Metropolis dynamics of the ferromagnetic Ising chain in a field

Each site of an infinite chain has a spin + or −. A configuration's weight has a factor 3 for each pair of equal neighbours and 6 for each + spin. Each site flips at the rate min(1, new weight/old weight). Bound the generator's gap Δ in equilibrium.

All bounds are rounded outwards (lower ones down, upper ones up), and the certificate's g − Σa is rounded down. The percentage width comes from the printed bounds, as does the percentage after “at least”, which is rounded down.

Minus the generator is H = Σhᵢ, where hᵢ flips site i (the dot), and is a projector times the sum g of its two rates:
context | + → − | − → + | g
+·+ | 1/54 | 1 | 55/54
+·− −·+ | 1/6 | 1 | 7/6
−·− | 1 | 2/3 | 5/3

Path coupling gives Δ ≥ κ if a one-site difference between two copies always heals faster, by κ, than it spreads. It spreads to a neighbour at the difference of that neighbour's two flip rates. The worst contexts, one for each net rate:
context | healing rate | spreading rates at offsets −1,1 | net
++·−− | 7/6 | 4/27, 1/3 | 37/54
+−·+− | 7/6 | 0, 5/6 | 1/3
++·+− | 55/54 | 4/27, 5/6 | 1/27
−+·−− | 7/6 | 5/6, 1/3 | 0
−+·+− | 55/54 | 5/6, 5/6 | −35/54
So it fails.

On 2 free sites (in parentheses) between fixed ones, the nonzero blocks of H are
+(++,+−,−+,−−)+: [[2,−1,−1,0], [−54,63,0,−9], [−54,0,63,−9], [0,−54,−54,108]]/54, characteristic polynomial x(6x − 7)(162x² − 519x + 337), eigenvalues 0, 0.905, 7/6, 2.30
+(++,+−,−+,−−)− (and 1 more with this spectrum): [[10,−9,−1,0], [−54,63,0,−9], [−54,0,108,−54], [0,−54,−36,90]]/54, characteristic polynomial x(972x³ − 4878x² + 7278x − 3275), eigenvalues 0, 0.865, 1.43, 2.72
−(++,+−,−+,−−)−: [[2,−1,−1,0], [−6,12,0,−6], [−6,0,12,−6], [0,−4,−4,8]]/6, characteristic polynomial x(x − 2)(9x² − 33x + 19), eigenvalues 0, (11 − 3√5)/6, 2, (11 + 3√5)/6

On 3 free sites, the nonzero blocks of H are
+(+++,++−,+−+,+−−,−++,−+−,−−+,−−−)+: [[3,−1,−1,0,−1,0,0,0], [−54,64,0,−9,0,−1,0,0], [−54,0,72,−9,0,0,−9,0], [0,−54,−54,117,0,0,0,−9], [−54,0,0,0,64,−1,−9,0], [0,−54,0,0,−54,162,0,−54], [0,0,−54,0,−54,0,117,−9], [0,0,0,−54,0,−36,−54,144]]/54, eigenvalues 0, 0.849, 1.04, 1.24, 1.88, …
+(+++,++−,+−+,+−−,−++,−+−,−−+,−−−)− (and 1 more with this spectrum): [[11,−9,−1,0,−1,0,0,0], [−54,64,0,−9,0,−1,0,0], [−54,0,117,−54,0,0,−9,0], [0,−54,−36,99,0,0,0,−9], [−54,0,0,0,72,−9,−9,0], [0,−54,0,0,−54,162,0,−54], [0,0,−54,0,−54,0,162,−54], [0,0,0,−54,0,−36,−36,126]]/54, eigenvalues 0, 0.785, 1.09, 1.45, 1.85, …
−(+++,++−,+−+,+−−,−++,−+−,−−+,−−−)−: [[19,−9,−1,0,−9,0,0,0], [−54,72,0,−9,0,−9,0,0], [−54,0,162,−54,0,0,−54,0], [0,−54,−36,144,0,0,0,−54], [−54,0,0,0,72,−9,−9,0], [0,−54,0,0,−54,162,0,−54], [0,0,−36,0,−54,0,144,−54], [0,0,0,−36,0,−36,−36,108]]/54, eigenvalues 0, 0.666, (12 − √22)/6, 1.58, 2.24, …

A short certificate, checked exactly, is M = {h₁,h₂} + ΣᵢΣ_P aᵢ(P) g(P) Pᵢ ≥ 0, where h = Σg(P) P, with one projector P for each context:
context | g | a₁, a₂ | g − Σa
+·+ | 55/54 | 0.25, 0.27 | 0.498
+·− | 7/6 | 0.03, 0.64 | 0.496
−·+ | 7/6 | 0.65, 0.02 | 0.496
−·− | 5/3 | 0.6, 0.57 | 0.496
The anticommutators have total weight 1 at distance 1, as in H², and farther terms commute and have products ≥ 0. So the translates of M add up to at most H² − 0.496H, and Δ ≥ 0.496.

The transfer matrix on +, − is [[18,1], [6,3]]. From x² − 21x + 48 = 0 its top eigenvalue is (21 + √249)/2, with left vector (1, 0.06498) and right (1, 0.3899). Unrounded, these give P(++) = 0.9546, P(+−) = 0.0207, P(−+) = 0.0207, P(−−) = 0.0040.

Upper bounds. A test function Σₓe^(ikx)uₓ gives Δ ≤ f/S, its Dirichlet form over its variance, per site. Below, [w] is 1 where the string w occurs and 0 elsewhere. For u = spin at k = 0, f sums probability × rate × |change|² over one direction of each move that contributes: +(−→+) 0.020676 × 1 × 4; −(−→+)+ 0.0033730 × 1 × 4; −(−→+)− 0.00065751 × 2/3 × 4. S is the Fourier sum of the covariances at all distances, and both come from unrounded values. The best few distinct bounds from each length of string, with k the best multiple of π/2 or π/3 for each u:
u | mean | covariance at distance 0, 1, … | k | S | f | Δ ≤
spin | 0.951 | 0.0964, 0.0137, 0.00194 | 0 | 0.1283 | 0.09795 | 0.764
[++] | 0.955 | 0.0433, 0.0231, 0.00328 | 0 | 0.0971 | 0.0760 | 0.783
[+−] | 0.0207 | 0.0202, −0.000428, −0.0000607 | 0 | 0.01925 | 0.01774 | 0.922
[+++] | 0.934 | 0.0613, 0.0415, 0.0221 | 0 | 0.1959 | 0.1587 | 0.811
[++−] | 0.0202 | 0.0198, −0.000410, −0.000410 | 0 | 0.01805 | 0.01673 | 0.927
[++++] | 0.915 | 0.0781, 0.0587, 0.0398, 0.0212 | 0 | 0.325 | 0.270 | 0.831
Optimizing u on 2, 3, 4, 7, 9 sites (2, 4, 8, 64, 256 parameters, 0.5 s) gives Δ ≤ 0.7606, 0.75791, 0.757697, 0.757680, 0.757680 at k = 0.

Lower bounds. Let εₘ be the least nonzero level of m consecutive terms with the worst fixed boundary. Terms more than 1 apart commute, so their products are ≥ 0, and ‖h‖ ≤ 5/3. Squaring the block and adding its translates, as Knabe did, then gives Δ ≥ (mεₘ − 5/3)/(m − 1). Gosset and Mozgunov's weights j(m + 1 − j) on the terms give (75/77)(ε₈ − 1/9) at m = 8. More flexibly, a semidefinite program makes Σᵢⱼhᵢhⱼ/(m − |i − j|) − γΣhᵢ/m + Y⊗1 − 1⊗Y ≥ 0 on the block, where Y acts on the excited states of m − 1 terms, within each class of strings that they connect. Over all translates Y cancels and only distant products are missing, so H² ≥ γH and Δ ≥ γ.
m | largest matrix | εₘ ≥ | that boundary | Knabe | Gosset–Mozgunov | unknowns in Y | γ | seconds
2 | 4 | 0.7152 | −…− | none | none | 4 | 0.510 | 0.02
3 | 8 | 0.6661 | −…− | 0.165 | 0.230 | 24 | 0.737 | 0.02
4 | 16 | 0.6912 | −…− | 0.366 | 0.426 | 112 | 0.7560 | 0.05
5 | 32 | 0.7129 | −…− | 0.474 | 0.519 | 480 | 0.757584 | 0.1
6 | 64 | 0.7247 | −…− | 0.536 | 0.566 | 1984 | 0.757672 | 3
7 | 128 | 0.7309 | −…− | 0.574 | 0.592 | – | not run | 0.04
8 | 256 | 0.7346 | −…− | 0.601 | 0.607 | – | not run | 0.2

What mattered at m = 6. Each version of that inequality is limited by a worst block state (uncertified), whose products at distance 0, 1, … add up to about the best γ, in units of its energy. With Y = 0 it has 8, 21, 21, 21, 21, 8% of its energy on successive terms, whereas Y forces equal shares.
version | % of its energy in the leading contexts | products by distance | γ
Y = 0 | +·+: 44, +·−: 26, −·+: 26, −·−: 4 | 1.120, −0.486, 0.014, 0.001, ≈0, ≈0 | 0.649
no products beyond distance 1 | +·−: 30, −·+: 30, +·+: 25, −·−: 15 | 1.204, −0.619 | 0.584
full | +·+: 75.9, +·−: 11.6, −·+: 11.6, −·−: 0.9 | 1.059, −0.307, 0.006, 0.0004, ≈0, ≈0 | 0.757672

So 0.757672 ≤ Δ ≤ 0.757680, a width of 0.0011% of the upper bound. The level ε₈ ≤ 0.7347, with 6, 16, 15, 13, 13, 15, 16, 6% of its energy on successive terms, lies at least 3.0% below Δ: the ends put it inside the bulk gap.